OH⁸⁺ at a bond length of 0.4, lowest π state: a lower bound from the local energy, built term by term

An electron moves around two fixed nuclei on the z axis: A, of charge 8, at z = −0.2, and B, of charge 1, at z = 0.2. Its distances are a from A and b from B. E is the lowest level with angular momentum 1 about the z axis. In atomic units, without the constant Coulomb energy between A and B,
  H = −∇²/2 + V, with V = −8/a − 1/b.
A large variational calculation gives E ≈ −9.62596 (computed), and the continuum for this symmetry starts at 0. The task is to prove a lower bound without a basis set.

Use the prolate spheroidal coordinates λ = 5(a + b)/2 and μ = 5(a − b)/2, and let p = λ² − μ², so that λ ≥ 1, −1 ≤ μ ≤ 1 and V = 35μ/p − 45λ/p. The lowest state is unique and has no nodes beyond those that its symmetry forces, so it is χ times a function of λ and μ, where χ = x + iy. As ∇²χ = 0, ∇²(χf) = χΔf, where Δf = ∇²f + 2∇χ·∇f/χ. Then
  |∇λ|² = 25(λ² − 1)/p, |∇μ|² = 25(1 − μ²)/p, ∇λ·∇μ = 0, Δλ = 100λ/p, Δμ = −100μ/p.

The local energy of φ = χ exp(−S) is
  W = Hφ/φ = V + ΔS/2 − |∇S|²/2.
For any state ψ of this form, integration by parts gives ⟨ψ|H − W|ψ⟩ = ∫|∇ψ − ψ∇φ/φ|²/2 ≥ 0, so E ≥ inf W (Barta's inequality). Here S must be finite inside the region. It may have cusps, but no kink across a surface, which would add a delta function to W. W is concave in the coefficients of S, so optimizing them is a convex problem with one constraint for each configuration, and only a few constraints are active. Adding a multiple of f to S changes W at the rate Δf/2 − ∇S·∇f. It can raise the best bound by at most its coefficient times the sum of these rates, weighted by the active constraints' Lagrange multipliers. Limits are for ε → 0⁺. Where W diverges, the constraint is that its leading coefficient is not negative, and the rates are those of that coefficient. The rates use the printed coefficients. Multipliers and optimized values are only computed. The multipliers add up to 1, apart from those where W diverges, and negligible ones are left out. “Proved” means that W ≥ the bound, with its denominators cleared, was verified rigorously for all configurations by Bernstein subdivision. Proved bounds are rounded down, and the gaps and their percentages come from the bounds and E as printed.

Start with S = αλ + βμ, for which
  W = −25α²(λ² − 1)/(2p) − 25β²(1 − μ²)/(2p) + 5(10α − 9)λ/p + 5(7 − 10β)μ/p.
With β = 0.7 and α = 0.9, E ≥ −10.13 is proved, which leaves a gap of 0.50 to the computed E.
At the optimum, the active constraints are:
  (1) λ = 6, μ = 1 (on the axis, 1.0 from B): W = −25α²/2 + 60α/7 − 10β/7 − 47/7, multiplier 1
  (2) λ = 1, μ = ε − 1 (at A): εW → 25α + 25β − 40, multiplier 0.31
  (3) λ = 1 + ε, μ = 1 (at B): εW → 25α − 25β − 5, multiplier 0.25
Constraint (1) lies on μ = 1, where
  W = −25α²/2 + 5(7 − 10β)/(λ² − 1) + 5(10α − 9)λ/(λ² − 1).

Each new term comes from a scan of simple ones, with constants sized from the variational wave function. Every candidate in turn is added, with all the coefficients roughly optimized, and one is picked by how much of the gap it closes, with a penalty for a long Δf. The other candidates shown are sampled afterwards, favouring those that gain, but leaving out any that beat it or nearly tie. Pairs of the candidates shown are tried too, though some may be skipped. A pair is kept only if it looks clearly better than those tried that include the term picked and have no tiny coefficient. The search also tries dropping a term that it added earlier, or changing any constant in it. These tries are reported only when they are adopted.

Round 1. About 50 candidates are tried for a term γf, including these:
  f = 1/λ, Δf = −50(1/λ³ + 1/λ)/p.
  f = μ²/(10 + λ), Δf = (50(1 − 5μ²)/(10 + λ) − 100λμ²/(10 + λ)² + 50μ²(λ² − 1)/(10 + λ)³)/p.
  f = λμ², Δf = 50(λ − 3λμ²)/p.
  f = μ/(10 + λ), Δf = (−100μ/(10 + λ) − 100λμ/(10 + λ)² + 50μ(λ² − 1)/(10 + λ)³)/p.
  f = μ⁵, Δf = 500(μ³ − 2μ⁵)/p.
  f = 1/(4 − μ), Δf = (50(1 − μ²)/(4 − μ)³ − 100μ/(4 − μ)²)/p.
  f = μ²/(1 + μ²), Δf = 50(1 − 8μ² − μ⁴)/((1 + μ²)³(λ² − μ²)).
With all the coefficients optimized again:
  f | rates at (1), (2), (3) | weighted sum | best γ | bound
  1/λ | 0.50, −25, −25 | −14 | no gain (meaning under about 1% of what is left to gain)
  μ²/(10 + λ) | −0.12, −4.8, −4.8 | −2.8 | −0.37 | −9.70
  λμ² | −31, −25, −25 | −45 | −0.023 | −9.84
  μ/(10 + λ) | −0.029, 2.5, −2.5 | 0.12 | no gain
  μ⁵ | −7.14, 125, −125 | 0.36 | no gain
  1/(4 − μ) | −0.16, 1, −2.8 | −0.55 | −1.9 | −9.68
  μ²/(1 + μ²) | −0.71, −13, −13 | −8.0 | −0.072 | −9.82
Keep 1/(4 − μ), so that S = αλ + βμ + γ/(4 − μ).
With γ = −1.9, β = 0.829 and α = 0.866, E ≥ −9.686 is proved, which leaves a gap of 0.060.
At the optimum, the active constraints are:
  (1) λ = 2.7, μ = 0 (in the midplane): multiplier 0.77
  (2) λ = 2.7, μ = −1 (on the axis, 0.34 from A): multiplier 0.23
Constraint (2) lies on μ = −1, where
  W = −25α²/2 + (50β + 2γ − 35)/(λ² − 1) + 5(10α − 9)λ/(λ² − 1).

Round 2. About 50 candidates are tried for a term δf, including these:
  f = μ⁴, Δf = 100(3μ² − 7μ⁴)/p.
  f = ln(λ² + μ²), Δf = 50(2 + 3λ² + 3μ²)/(λ² + μ²)².
  f = λ/(3 + λ), Δf = (100λ/(3 + λ) + 50(1 − 3λ²)/(3 + λ)² + 50(λ³ − λ)/(3 + λ)³)/p.
  f = μ²/λ, Δf = 50(1/λ − μ²/λ³ − 6μ²/λ)/p.
  f = 1/λ², Δf = −50(3/λ⁴ + 1/λ²)/p.
  f = μ⁵.
With all the coefficients optimized again:
  f | rates at (1), (2) | weighted sum | best δ | bound
  μ⁴ | 0, −32 | −7.4 | −0.00085 | −9.681
  ln(λ² + μ²) | −2.6, −4.3 | −3.0 | −0.0096 | −9.657
  λ/(3 + λ) | −0.36, −0.42 | −0.37 | −0.13 | −9.637
  μ²/λ | 1.27, −4.59 | −0.078 | no gain
  1/λ² | 1.2, 1.4 | 1.2 | 0.0090 | −9.673
  μ⁵ | 0, 40 | 9.2 | 0.00081 | −9.681
Keep λ/(3 + λ), so that S = αλ + βμ + γ/(4 − μ) + δλ/(3 + λ).
With δ = −0.133, γ = −1.9, β = 0.8281 and α = 0.8754, E ≥ −9.6371 is proved, which leaves a gap of 0.011.
At the optimum, the active constraints are:
  (1) λ = 2.15, μ = −0.01 (0.43 from A): multiplier 0.55
  (2) λ = 6, μ = −1 (on the axis, 1.0 from A): multiplier 0.34
  (3) λ = 2.15, μ = −1 (on the axis, 0.23 from A): multiplier 0.11

Round 3. About 40 candidates are tried for a term ηf, including these:
  f = ln(0.2 + μ²), Δf = (50(1 − 5μ²)/(0.2 + μ²) + 100(μ⁴ − μ²)/(0.2 + μ²)²)/p.
  f = μ²/λ.
  f = ln(5 + λ²), Δf = (50(5λ² − 1)/(5 + λ²) + 100(λ² − λ⁴)/(5 + λ²)²)/p.
  f = μ², Δf = 50(1 − 5μ²)/p.
  f = μ⁴.
With all the coefficients optimized again:
  f | rates at (1), (2), (3) | weighted sum | best η | bound
  ln(0.2 + μ²) | 27, −2.4, −23 | 12 | 0.00044 | −9.6337
  μ²/λ | 2.55, 0.00595, −12.1 | 0.074 | no gain
  ln(5 + λ²) | 2.9, −4.3, 3.8 | 0.55 | 0.0049 | −9.6354
  μ² | 5.5, −2.9, −28 | −1.0 | −0.0081 | −9.6293
  μ⁴ | 0.0033, −5.7, −55 | −8.0 | −0.00084 | −9.6328
Keep μ², so that S = αλ + βμ + γ/(4 − μ) + δλ/(3 + λ) + ημ².
With η = −0.008, δ = −0.135, γ = −1.14, β = 0.78316 and α = 0.87503, E ≥ −9.6294 is proved, which leaves a gap of 0.0034.
At the optimum, the active constraints are:
  (1) λ = 2.15, μ = −0.58 (0.31 from A): multiplier 0.42
  (2) λ = 2.15, μ = 0.29 (0.37 from B): multiplier 0.23
  (3) λ = 6, μ = −0.6 (1.1 from A): multiplier 0.18
  (4) λ = 5.9, μ = 0.3 (1.1 from B): multiplier 0.17

Round 4. About 35 candidates are tried for a term ζf, including these:
  f = μ/(1 + λ), Δf = −150μ/((1 + λ)(λ² − μ²)).
  f = μ/(3 + λ), Δf = (−100μ/(3 + λ) − 100λμ/(3 + λ)² + 50μ(λ² − 1)/(3 + λ)³)/p.
  f = ln(λ), Δf = 25(1/λ² + 3)/p.
  f = 1/λ.
With all the coefficients optimized again:
  f | rates at (1), (2), (3), (4) | weighted sum | best ζ | bound
  μ/(1 + λ) | 1.25, −2.13, −0.129, −0.0265 | 0.0074 | no gain
  μ/(3 + λ) | 0.821, −1.33, −0.0594, −0.0413 | 0.021 | no gain
  ln(λ) | 0.93, 0.88, −2.5, −2.5 | −0.28 | −0.0090 | −9.6272
  1/λ | 0.63, 0.60, 0.47, 0.48 | 0.57 | 0.0037 | −9.6274
Keep ln(λ), so that S = αλ + βμ + γ/(4 − μ) + δλ/(3 + λ) + ημ² + ζ ln(λ).
With ζ = −0.009, η = −0.008, δ = −0.1007, γ = −1.134, β = 0.7828 and α = 0.87499, E ≥ −9.62723 is proved, which leaves a gap of 0.0013.

In all, S = 0.87499λ + 0.7828μ − 1.134/(4 − μ) − 0.1007λ/(3 + λ) − 0.008μ² − 0.009 ln(λ)
gives E ≥ −9.62723. The gap is 0.25% of the first one, and 0.013% of the binding energy. Optimized, all the terms give −9.62718, and leaving out one that was added earlier would give:
  without 1/(4 − μ): −9.652
  without λ/(3 + λ): −9.6389
  without μ²: −9.6347